Bazley's bounds for two anyons with statistics parameter 1/3 in a trap, with inverse-quartic repulsion

Two anyons in a plane gain the phase exp(iπα), α = 1/3, on exchange, and their wavefunction vanishes at contact. They have H = ½(p₁² + p₂² + r₁² + r₂²) + V in oscillator units, with V = 50/r⁴ at distance r. E is the lowest level with relative angular momentum −2 + α and an unexcited centre of mass.

Bounds are rounded outwards (lower ones down, upper ones up); a tiny safety margin can shift even round values. Gaps and other percentages come from the printed numbers.

Write the state as f(r) times the free r^(5/3) exp(−r²/4). On f, H = 11/3 + K + V, and means ⟨…⟩ have the weight r^(13/3) exp(−r²/2). Here Krᵏ = k rᵏ − k(k + 10/3) rᵏ⁻², so Kr² = −32/3 + 2r². ⟨Krᵏ⟩ = 0 gives ⟨r⁻⁴⟩ = 9/40, ⟨r⁻²⟩ = 3/10, ⟨r²⟩ = 16/3, ⟨r⁴⟩ = 352/9, ⟨r⁶⟩ = 9856/27 and ⟨r⁸⟩ = 335104/81.

K has eigenfunctions f₀ = 1 and f₁ = 1 − (3/16)r², at 0 and 2, and ⟨f₁²⟩ = ⟨1 − (3/8)r² + (9/256)r⁴⟩ = 1 − 2 + 11/8 = 3/8. If P projects on the first n, Schwarz's inequality gives Bazley's V ≥ P(PV⁻¹P)⁻¹P. K plus this smaller operator is an n × n matrix with all other levels untouched, so its levels are lower bounds. V⁻¹ = r⁴/50 needs
⟨f₀|r⁴|f₀⟩ = ⟨r⁴⟩ = 352/9
⟨f₀|r⁴|f₁⟩ = ⟨r⁴ − (3/16)r⁶⟩ = 352/9 − 616/9 = −88/3
⟨f₁|r⁴|f₁⟩ = ⟨r⁴ − (3/8)r⁶ + (9/256)r⁸⟩ = 352/9 − 1232/9 + 1309/9 = 143/3.
Normalized, V⁻¹ ≈ [[0.7822, −0.9580], [−0.9580, 2.542]], which is inverted before rounding.
n = 1 gives the level 50/(352/9) ≈ 1.278 < 2, so E − 11/3 ≥ 1.278.
For n = 2, inverting and adding K gives [[2.3742, 0.8947], [0.8947, 2.7305]], with lowest eigenvalue 2.55235 − √(0.17815² + 0.8947²) ≈ 1.640 < 4, so E − 11/3 ≥ 1.640.

From above, ⟨1/r⁴ − (3/16)/r²⟩ = 9/40 − 9/160 = 27/160 and ⟨1/r⁴ − (3/8)/r² + 9/256⟩ = 9/40 − 9/80 + 9/256 = 189/1280 give the Ritz matrix [[11.2500, 13.7784], [13.7784, 21.6875]], with lowest eigenvalue 16.46875 − √(5.21875² + 13.7784²) ≈ 1.735. Here are the bounds on E − 11/3, with gaps relative to V's shift of this level, about 1.65.
n | lower | upper | gap
1 | 1.278 | 11.251 | 604%
2 | 1.640 | 1.736 | 5.8%
4 | 1.644 | 1.674 | 1.8%
8 | 1.6525 | 1.6551 | 0.16%
16 | 1.654546 | 1.654633 | 0.0053%
32 | 1.6545649 | 1.6545697 | 0.00029%
The last step divides the gap by 0.0053/0.00029 ≈ 18, and 78% of the rest is the lower bound's, measured from the middle of the final enclosure. Inner projections and Rayleigh–Ritz on 24 powers of r, odd ones included (0.23 s), give 1.6545686500 ≤ E − 11/3 ≤ 1.6545686581. Altogether 5.3212353166 ≤ E ≤ 5.3212353248.